Ising model on the flattened diamond lattice, with J₁, J₂, J₃, J₄ and J₅

The infinite flattened diamond lattice has sites (0,0,0), (1,1,1), repeated with periods (0,0,4), (2,0,2) and (0,2,2), with metric R² = 7x² + 7y² + z². Each site has a spin σ = ±1, and H = Σ J σᵢσⱼ, counting each pair once, with couplings labelled by symmetry class.

class | R² | example | pairs per site
1 | 15 | (0,0,0) to (1,1,1) | 2
2 | 16 | (0,0,0) to (0,0,4) | 1
3 | 23 | (0,0,0) to (−1,1,3) | 2
4 | 32 | (0,0,0) to (2,0,2) | 4
5 | 39 | (0,0,0) to (1,1,5) | 2

Bound the ground-state energy per site, E₀, for (J₁, J₂, J₃, J₄, J₅) = (−8, 9, −2, 2, 4), (3, 3, −1, 1, 1), (3, 3, 3, 1, −1) and (3, 1, 2, 1, −1).

With spatial averages C = ⟨σᵢσⱼ⟩, the energy per site is E = 2J₁C₁ + J₂C₂ + 2J₃C₃ + 4J₄C₄ + 2J₅C₅. An inequality that holds in every state of a small cluster can be averaged over all the cluster's symmetry images. That makes it a linear constraint on these moments in any configuration, periodic or not. Below, a, b, c, … are the values on a cluster's sites, in order, and brackets give the classes of their pairs. Each step adds a constraint that the last optimum violates, and minimizes E again. The steps were picked from a wider search, with the final certificate known.

For (−8, 9, −2, 2, 4), E = −16C₁ + 9C₂ − 4C₃ + 8C₄ + 8C₅. Term by term, E ≥ −45 at the moments (C₁, C₂, C₃, C₄, C₅) = (1, −1, 1, −1, −1).
On the triangle a (0,0,0), b (1,1,1), c (2,0,2) [ab, bc in class 1; ac in 4], ⟨(a−b+c)²⟩ = 3 − 4C₁ + 2C₄ ≥ 1, as the sum is odd, so L₁ = 1 − 2C₁ + C₄ ≥ 0. It was −2 at the last optimum; now linear programming gives E ≥ −29 at (1, −1, 1, 1, −1).
On the triangle a (0,0,0), b (1,1,1), c (0,0,4) [ab in 1; ac in 2; bc in 3], (a−b+c)² ≥ 1 gives L₂ = 1 − C₁ + C₂ − C₃ ≥ 0. It was −2; now E ≥ −25 at (0, −1, 0, −1, −1).
On (0,0,−4), (0,0,0), (1,1,1) [bc in 1; ab in 2; ac in 5], (a+b+c)² ≥ 1 gives L₃ = 1 + C₁ + C₂ + C₅ ≥ 0. It was −1; now E ≥ −21 at (1, −1, −1, 1, −1).
On (0,0,0), (2,0,2), (0,0,4) [ac in 2; ab, bc in 4], (a−b+c)² ≥ 1 gives L₄ = 1 + C₂ − 2C₄ ≥ 0. It was −2; now E ≥ −103/5 at (3/5, −3/5, −1/5, 1/5, −1).
The certificate is E + 103/5 = (42/5)L₁ + 4L₂ + (24/5)L₃ + (1/5)L₄ + (16/5)(1 + C₅), in which no term is negative. From above, a search of periodic cells suggests σ = −1 only where z ≡ 0, 1, 2, 3, 9 mod 10 (10-site cell). Per cell 4 of 20, 8 of 10, 12 of 20, 16 of 40 and 20 of 20 pairs are antiparallel, which matches the optimum, so E₀ = −103/5.
Relative to the ordering energy (a uniformly random configuration’s energy minus this one’s), 103/5, the gap went 118%, 41%, 21%, 1.9%, 0, and dropping one constraint reopens it to 80% (L₁), 23% (L₂), 21% (L₃) or 1.9% (L₄). For general couplings the multipliers are (2J₂ + 8J₃ + 4J₄ − 4J₁)/5 on L₁, −2J₃ on L₂, (2J₁ + 4J₂ + 6J₃ + 8J₄)/5 on L₃, (J₂ + 4J₃ − 2J₁ − 8J₄)/5 on L₄ and (10J₅ − 2J₁ − 4J₂ − 6J₃ − 8J₄)/5 on (1 + C₅). Varying J₄ alone, the proof holds for −1 ≤ J₄ ≤ 17/8.

For (3, 3, −1, 1, 1), E = 6C₁ + 3C₂ − 2C₃ + 4C₄ + 2C₅. With L₁ to L₄, E ≥ −13 at (−1, −1, 1, −1, 1).
On the sites of L₁, (a+b+c)² ≥ 1 gives L₅ = 1 + 2C₁ + C₄ ≥ 0. It was −2; now E ≥ −8 at (0, 0, 1, −1, −1).
On (2,0,−2), (0,0,0), (1,1,1) [bc in 1; ac in 3; ab in 4], (a+b−c)² ≥ 1 gives L₆ = 1 − C₁ − C₃ + C₄ ≥ 0. It was −1; now E ≥ −7 at (−1/3, −1/3, 1, −1/3, −1/3).
The certificate is E + 7 = L₂ + 2L₃ + 3L₅ + L₆. Take σ = −1 only where z ≡ 0 mod 3 (6-site cell). Per cell 8 of 12, 4 of 6, 0 of 12, 16 of 24 and 8 of 12 pairs are antiparallel, which matches the optimum, so E₀ = −7.
Relative to the ordering energy, 7, the gap went 86%, 14%, 0, and dropping one constraint reopens it to 9.5% (L₂), 29% (L₃), 86% (L₅) or 14% (L₆). The simpler choice of σ = −1 only where x + y − z ≡ 0, 5 mod 8 (4-site cell) has moments (−1/2, −1, 1/2, 0, 1/2), so the certificate's nonzero term is L₆ = 1, and it lies 1 above the lower bound.

For (3, 3, 3, 1, −1), E = 6C₁ + 3C₂ + 6C₃ + 4C₄ − 2C₅. With L₁ to L₆, E ≥ −15 at (0, −1, −1, −1, 1).
On the sites of L₆, (a+b+c)² ≥ 1 gives L₇ = 1 + C₁ + C₃ + C₄ ≥ 0. It was −1; now E ≥ −11 at (−1/2, −1, −1/2, 0, 1).
On the sites of L₂, (a+b+c)² ≥ 1 gives L₈ = 1 + C₁ + C₂ + C₃ ≥ 0. It was −1; now E ≥ −9 at (0, −1, 0, −1, 1).
On the sites of L₄, (a+b+c)² ≥ 1 gives L₉ = 1 + C₂ + 2C₄ ≥ 0. It was −2; now E ≥ −25/3 at (−1/3, −1/3, −1/3, −1/3, 1).
On a (0,0,0), b (1,1,1), c (2,0,2), d (1,−1,3), e (0,0,4) [ab, bc, cd, de in 1; ae in 2; ad, be in 3; ac, bd, ce in 4], ⟨(a+b+c+d+e)²⟩ = 5 + 8C₁ + 2C₂ + 4C₃ + 6C₄ ≥ 1, so L₁₀ = 2 + 4C₁ + C₂ + 2C₃ + 3C₄ ≥ 0. It was −4/3, but (1/3, −1/3, −1, −1/3, 1) still reaches −25/3.
On (1,1,−3), (0,0,0), (2,0,2) [ab in 3; bc in 4; ac in 5], (a+b−c)² ≥ 1 gives L₁₁ = 1 + C₃ − C₄ − C₅ ≥ 0. It was −2/3; now E ≥ −7 at (1/3, −1/3, −1, −1/3, 1/3).
The certificate is E + 7 = (1/2)L₁ + L₈ + (1/2)L₉ + (3/2)L₁₀ + 2L₁₁. Take σ = −1 only where z ≡ 0, 1, 5 mod 6 (6-site cell). Per cell 4 of 12, 4 of 6, 12 of 12, 16 of 24 and 4 of 12 pairs are antiparallel, which matches the optimum, so E₀ = −7.
Relative to the ordering energy, 7, the gap went 114%, 57%, 29%, 19%, 19%, 0, and dropping one constraint reopens it to 7.1% (L₈), 5.2% (L₉), 19% (L₁₀) or 19% (L₁₁). Dropping just L₁ costs nothing. As C₄ = −1/3 + (1/6)L₁ − (1/3)L₈ + (1/6)L₉ + (1/6)L₁₀, any configuration within ε of E₀ has −1/3 − (1/3)ε ≤ C₄ ≤ −1/3 + (1/3)ε.

For (3, 1, 2, 1, −1), E = 6C₁ + C₂ + 4C₃ + 4C₄ − 2C₅. With L₁ to L₁₁, E ≥ −17/3 at (−1/3, 1, −1/3, −1/3, 1).
On the sites of L₃, (b+c−a)² ≥ 1 gives L₁₂ = 1 + C₁ − C₂ − C₅ ≥ 0. It was −4/3; now E ≥ −27/5 at (1/5, 1/5, −3/5, −3/5, 1).
The certificate is E + 27/5 = (1/3)L₁ + (23/15)L₁₀ + (14/15)L₁₁ + (8/15)L₁₂ + (8/15)(1 − C₅). Take σ = +1 only where z ≡ 0, 1 mod 5 (10-site cell). Per cell 8 of 20, 4 of 10, 16 of 20, 32 of 40 and 0 of 20 pairs are antiparallel, which matches the optimum, so E₀ = −27/5.
Relative to the ordering energy, 27/5, the gap went 4.9%, 0, and dropping one constraint reopens it to 30% (L₁₀), 11% (L₁₁) or 4.9% (L₁₂). Dropping just L₁ costs nothing. For general couplings the multipliers are (2J₃ + 4J₄ − 2J₁ − J₂)/3 on L₁, (2J₁ + J₂ + 4J₃ + 8J₄)/15 on L₁₀, (22J₃ − 4J₁ − 2J₂ − 16J₄)/15 on L₁₁, (2J₁ − 14J₂ + 4J₃ + 8J₄)/15 on L₁₂ and (2J₁ + 16J₂ − 26J₃ + 8J₄ − 30J₅)/15 on (1 − C₅). Varying J₄ alone, the proof holds for 3/4 ≤ J₄ ≤ 15/8. Below 3/4 the structure is beaten by σ = +1 only where z ≡ 0, 2 mod 5 (10-site cell), with moments (−3/5, −3/5, 1/5, 1/5, 1).

The searches whose results were kept took 0.8 s.